Thermal correlation of the spin-½ XY model in a field on the diamond lattice with two types of bond at T = 10

The infinite diamond lattice has sites A and B in each cell (x,y,z). With a bare letter meaning cell 0, the bonds of type 1 are the translates of A–B, A–B(−1,0,0) and A–B(0,−1,0); those of type 2 are the translates of A–B(0,0,−1). Each site has Pauli matrices X, Y, Z, and H is the sum of −XᵢXⱼ − YᵢYⱼ over bonds of type 1, (1/2) XᵢXⱼ + (1/2) YᵢYⱼ over bonds of type 2 and −2 Zᵢ over sites. Bound ⟨X₁X₂⟩, where spin 1 is on A and spin 2 is on B, in any equilibrium state at temperature T = 10 that has all of H's symmetries.

Bounds are rounded outwards (lower ones down, upper ones up), unless marked "about". Gaps come from the printed numbers.

In equilibrium no local operator a can lower the free energy, which gives the energy–entropy balance ⟨a†[H,a]⟩/T ≥ ⟨a†a⟩ ln(⟨a†a⟩/⟨aa†⟩). The right side is convex, and so at least its tangent (1 + t)⟨a†a⟩ − c⟨aa†⟩ whenever c ≥ eᵗ.

Number the nearby sites 3 = B(−1,0,0), 4 = B(0,−1,0), 5 = B(0,0,−1), 6 = A(1,0,0), 7 = A(0,1,0), 8 = A(0,0,1). Then [H, X₁] = 2iZ₁Y₂ + 2iZ₁Y₃ + 2iZ₁Y₄ − iZ₁Y₅ − 4iY₁ and [H, Z₁] = 2iY₁X₂ − 2iX₁Y₂ + 2iY₁X₃ − 2iX₁Y₃ + 2iY₁X₄ − 2iX₁Y₄ − iY₁X₅ + iX₁Y₅, and so on. Symmetry, with complex conjugation, reduces the averages needed below to m₁ = ⟨X₁X₂⟩, m₂ = ⟨Z₁Z₂⟩, m₃ = ⟨X₁X₅⟩, m₄ = ⟨X₂X₃⟩, m₅ = ⟨X₂X₅⟩ and m₆ = ⟨Z₁⟩. Each inequality is scaled to whole numbers.

For a lower bound:
a = X₁X₂ + Y₁Y₂ − Z₁Z₂ has ⟨a†a⟩ = 3 + 4m₁ − 2m₂, ⟨aa†⟩ = 3 + 4m₁ − 2m₂ and ⟨a†[H,a]⟩ = 32m₁ − 8m₃ + 32m₄ − 8m₅, and with t = 0, c = 1 gives 4m₁ − m₃ + 4m₄ − m₅ ≥ 0.
a = Z₂ − iX₁Y₂ + iY₁X₂ − Z₁ has ⟨a†a⟩ = 4 − 8m₁ − 4m₂, ⟨aa†⟩ = 4 + 8m₁ − 4m₂ and ⟨a†[H,a]⟩ = −16 + 64m₁ + 16m₂ − 8m₃ − 32m₄ + 8m₅, and with t = 1/8, c = 17/15 gives −47 + 734m₁ + 47m₂ − 24m₃ − 96m₄ + 24m₅ ≥ 0.
a = X₂ + X₁ − iY₁Z₂ − iZ₁Y₂ has ⟨a†a⟩ = 4 + 4m₂, ⟨aa†⟩ = 4 + 8m₁ − 4m₂ and ⟨a†[H,a]⟩ = −8 + 32m₁ − 8m₂ − 8m₃ + 32m₆, and with t = 1/8, c = 17/15 gives −23 + 368m₁ − 295m₂ − 24m₃ + 96m₆ ≥ 0.
Added with weights 133, 6, 1, these make −305 + 5304m₁ − 13m₂ − 301m₃ − 44m₄ + 11m₅ + 96m₆ ≥ 0. As no m exceeds 1 in size, m₁ ≥ −20/663, about −0.030.

For an upper bound:
a = X₁X₂ + Y₁Y₂ + Z₁Z₂ has ⟨a†a⟩ = 3 − 4m₁ − 2m₂, ⟨aa†⟩ = 3 − 4m₁ − 2m₂ and ⟨a†[H,a]⟩ = 32m₁ − 8m₃ − 32m₄ + 8m₅, and with t = 0, c = 1 gives 4m₁ − m₃ − 4m₄ + m₅ ≥ 0.
a = X₂ + X₁Z₂ + iY₁ + iZ₁Y₂ has ⟨a†a⟩ = 4 − 4m₂, ⟨aa†⟩ = 4 + 4m₂ and ⟨a†[H,a]⟩ = 16m₁ − 8m₃, and with t = 1/4, c = 9/7 gives 5 + 56m₁ + 355m₂ − 28m₃ ≥ 0.
a = Z₂ + iX₁Y₂ − iY₁X₂ − Z₁ has ⟨a†a⟩ = 4 + 8m₁ − 4m₂, ⟨aa†⟩ = 4 − 8m₁ − 4m₂ and ⟨a†[H,a]⟩ = 16 + 64m₁ − 16m₂ − 8m₃ + 32m₄ − 8m₅, and with t = 1, c = 11/4 gives 23 − 158m₁ − 23m₂ − 4m₃ + 16m₄ − 4m₅ ≥ 0.
Added with weights 59, 1, 15, these make 350 − 2078m₁ + 10m₂ − 147m₃ + 4m₄ − m₅ ≥ 0. As no m exceeds 1 in size, m₁ ≤ 256/1039, about 0.246.

Imposing this for every a on k connected sites, at 12 equally spaced t up to ±0.6875, with stationarity and positive density matrices on k + 1 sites, is a semidefinite program. Gaps are relative to the last interval's midpoint, 0.101.
k | shapes of k sites | unknown averages | m₁ ≥ | m₁ ≤ | gap | time
1 | 1 | 5 | −0.135 | 1.000 | 1124% | 0.06 s
2 | 2 | 16 | 0.059 | 0.157 | 97% | 0.2 s
3 | 2 | 130 | 0.073 | 0.129 | 55% | 2 s

At k = 3, the range is [−0.643, 0.643] without the balance inequalities, [0.071, 0.278] with only the negative t, [0.062, 0.130] with only the positive t, and [0.072, 0.132] with four t up to ±0.5625. Leaving out stationarity changes neither end by as much as 0.001. At other temperatures, with the t spaced to suit, it is [0.023, 0.027] at T = 40, [0.043, 0.057] at T = 20, [0.098, 0.307] at T = 5 and [0.094, 0.548] at T = 5/2.